Delsarte–Yudin bounds for 103 particles on the sphere S² with the inverse-cube repulsion 1/r³

N = 103 classical particles lie on the unit sphere in ℝ³, and r is the chord between two. The energy E sums 1/r³ over all 5253 pairs, and E₀ is its minimum.

Bounds are rounded outwards (lower ones down, upper ones up). Gaps come from the printed bounds.

With t = x·y = 1 − r²/2, a pair has f(t) = 1/(2 − 2t)^(3/2). The zonal polynomials of S² are P₁ = t, P₂ = (3t² − 1)/2, P₃ = (5t³ − 3t)/2, P₄ = (35t⁴ − 30t² + 3)/8, P₅ = (63t⁵ − 70t³ + 15t)/8, P₆ = (231t⁶ − 315t⁴ + 105t² − 5)/16, P₇ = (429t⁷ − 693t⁵ + 315t³ − 35t)/16, … By the addition theorem, each structure factor S_k = 1 + (2/103) Σ_pairs P_k(t) is a sum of squares. For h = Σ c_k P_k,
E = 5304.5 c₀ − 51.5 h(1) + Σ_pairs (f − h) + 51.5 Σ_(k≥1) c_k S_k,
so E₀ ≥ 5304.5 c₀ − 51.5 h(1) if h ≤ f and c₁, c₂, … ≥ 0.

Where should h touch f? The uniform moments are ⟨t^j⟩ = 0, 1/3, 0, 1/5, 0, 1/7, 0, 1/9, 0, … If S₁ to S_m vanished, a particle's 102 partners would have Σ t^j = 103⟨t^j⟩ − 1 = −1, 100/3, −1, 98/5, −1, 96/7, −1, 94/9, −1, … up to j = m. Rule m, the Gauss or Radau quadrature for these sums, puts w partners at each root t of a polynomial. As f's derivatives are nonnegative, its Hermite interpolant there is an h ≤ f. Each has c_k ≥ 0, and proves E₀ ≥ 51.5 Σ w f. The last column is the rule's own 1 + Σ w P_(m+1)(t), which no real configuration can make negative. The table skips some m, and its entries are calculated from the unrounded t and w.
m | polynomial | t (w) | f(t) | lower bound | S_(m+1)
1 | 102t + 1 | −0.010 (102) | 0.3484 | 1830 | −50
2 | (t + 1)(303t − 97) | −1 (25.49), 0.320 (76.51) | 0.1250, 0.6307 | 2649 | −55
3 | 297t² + 6t − 97 | −0.582 (50.97), 0.561 (51.03) | 0.1777, 1.217 | 3665 | −38
4 | (t + 1)(485t² − 182t − 97) | −1 (11.32), −0.297 (52.23), 0.673 (38.44) | 0.1250, 0.2393, 1.887 | 4452 | −41
7 | 3045t⁴ + 140t³ − 2550t² − 60t + 249 | −0.863 (17.7), −0.348 (33.19), 0.324 (33.2), 0.841 (17.91) | 0.1391, 0.2259, 0.6363, 5.552 | 6721 | −27
12 | degree 7 | −1 (2.06), −0.857 (12.1), −0.547 (19.27), −0.133 (22.62), 0.303 (21.51), 0.675 (16.23), 0.915 (8.21) | 0.1250, 0.1398, 0.1838, 0.2931, 0.6070, 1.908, 14.17 | 8884 | −20
17 | degree 9 | −0.971 (3.88), −0.848 (8.64), …, 0.536 (13.63), 0.770 (10.3), 0.930 (6.03) | 0.1278, 0.1407, …, 1.117, 3.200, 18.89 | 9423.6 | −2.8
18 | degree 10 | −1 (0.77), −0.944 (4.85), …, 0.539 (13.42), 0.771 (10.22), 0.930 (6.02) | 0.1250, 0.1304, …, 1.131, 3.220, 18.92 | 9426.4 | 11
At m = 19, the rule has a root outside (−1, 1). Rule 18 has S₂₀ = 16, S₂₁ = −12, S₂₂ = −1.3, S₂₃ = 0.41, S₂₄ = −0.83.

For an explicit h of degree 7, round the nodes to −0.9, −0.9, −0.3, −0.3, 0.3, 0.3, 0.8, 0.8 (doubled where h is tangent). Calculated unrounded and shown to 6 decimals, f's divided differences are
order 0: 0.134997, 0.134997, 0.238528, 0.238528, 0.603682, 0.603682, 3.952847, 3.952847
order 1: 0.106577, 0.172552, 0.275225, 0.608589, 1.293603, 6.698331, 29.646353
order 2: 0.109959, 0.171122, 0.555606, 1.141691, 10.809455, 45.896044
order 3: 0.101938, 0.320404, 0.976808, 8.788876, 70.173179
order 4: 0.182055, 0.547003, 7.10188, 55.803911
order 5: 0.304124, 3.85581, 44.274574
order 6: 2.089227, 23.775743
order 7: 12.756774
h = 0.134997 + 0.106577(t + 0.9) + 0.109959(t + 0.9)² + 0.101938(t + 0.9)²(t + 0.3) + 0.182055(t + 0.9)²(t + 0.3)² + 0.304124(t + 0.9)²(t + 0.3)²(t − 0.3) + 2.089227(t + 0.9)²(t + 0.3)²(t − 0.3)² + 12.756774(t + 0.9)²(t + 0.3)²(t − 0.3)²(t − 0.8)
= 0.298124 + 0.488503t + 2.004513t² + 1.795104t³ − 8.425681t⁴ − 6.268255t⁵ + 14.846001t⁶ + 12.756774t⁷
= 1.402016 + 3.131428 P₁ + 3.591192 P₂ + 3.344116 P₃ + 2.701455 P₄ + 1.820805 P₅ + 1.028294 P₆ + 0.475777 P₇.
Here f − h = (t + 0.9)²(t + 0.3)²(t − 0.3)²(t − 0.8)² f⁽⁸⁾(ξ)/40320 ≥ 0, h(1) = 17.49508 and E₀ ≥ 6535.

Rule 18 violates S₂₁ ≥ 0. Linear programs go further, with h ≤ f proved in interval arithmetic.
degree | k > 18 held at S_k ≈ 0 | nearest shells t (w) with w ≥ 0.01, uncertified | lower bound | next S_k ≤ −0.002 (k ≤ 46) | seconds
21 | 21 | 0.54 (13.36), 0.771 (10.2), 0.93 (6.01) | 9426.9 | S₂₂ = −12 | 0.3
22 | 21, 22 | 0.542 (13.19), 0.771 (10.16), 0.93 (6.01) | 9427.7 | S₂₃ = −12 | 0.3
23 | 21, 22, 23 | 0.55 (12.44), 0.773 (10.03), 0.93 (5.99) | 9430.3 | S₂₄ = −6.7 | 0.3
24 | 21, 22, 23, 24 | 0.559 (11.32), 0.773 (9.93), 0.93 (5.98) | 9431.5 | S₂₅ = −9.6 | 0.3
46 | 21, 22, 23, 24, 25, 26, 27, 28, 29, 30, 31, 35, 36, 40, 41, 42, 43, 44, 45, 46 | 0.735 (5.69), 0.798 (5.25), 0.93 (5.85) | 9446.3 | – | 0.7

The best of 1000 numerical descents has, numerically, the point group C2, 52 kinds of site and the Delaunay coordinations 5 (×12), 6 (×91), with t from −1 to 0.940. Its verified energy gives 9446.3 ≤ E₀ ≤ 9494.7. Relative to the upper bound, the gap is 81% at degree 1, 72% at 2, 61% at 3, 53% at 4, 29% at 7, 6.4% at 12, 0.75% at 17, 0.72% at 18, 0.71% at 21, 0.71% at 22, 0.68% at 23, 0.67% at 24 and 0.51% at 46.

Of the remaining gap of 48.4, Σ (f − h) supplies 54.1% (all shares are uncertified, and from unrounded values). Here the trial's pairs are assigned to the relaxed optimum's nearest shell in t, for the first 7 of 19:
r | partners, relaxed | partners, trial | share of gap
0.373 | 5.85 | 5.96 | 43.5%
0.635 | 5.25 | 5.32 | 2.5%
0.729 | 5.69 | 5.92 | 0.5%
0.945 | 8.92 | 8.43 | 0.1%
1.039 | 4.96 | 4.23 | under 0.1%
1.121 | 1.30 | 3.28 | under 0.1%
1.226 | 10.3 | 8.12 | under 0.1%
The S_k supply 45.9%, with 20.5% from those that the next table leaves out. Forbidding P_k at degree 46 adds the last column to the relative gap. A 0 means zero within the solvers' tolerance.
k | c_k | relaxed S_k | trial S_k | share of gap | loss
1 | 7.06 | 0 | 8.7×10⁻⁸ | under 0.1% | 90%
2 | 9.76 | 0 | 1.4×10⁻⁵ | under 0.1% | 77%
14 | 1.17 | 0 | 0.080 | 10.0% | 3.0%
15 | 0.667 | 0 | 0.054 | 3.8% | 1.7%
16 | 0.299 | 0 | 0.044 | 1.4% | 0.79%
17 | 0.116 | 0 | 0.25 | 3.2% | 0.21%
18 | 0 | 3.4 | 5.6 | 0% | 0
19 | 0 | 12 | 7.7 | 0% | 0
20 | 0 | 0.64 | 0.83 | 0% | 0
21 | 0.0581 | 0 | 0.30 | 1.9% | 0.12%
22 | 0.0751 | 0 | 0.64 | 5.1% | 0.10%

No slack term can exceed the gap, so a ground state has every r ≥ 0.2 (by interval bounds on the last f − h; the trial's least is 0.345) and S₁ ≤ 48.4/(51.5c₁) ≤ 0.14, or |Σx| ≤ 3.8.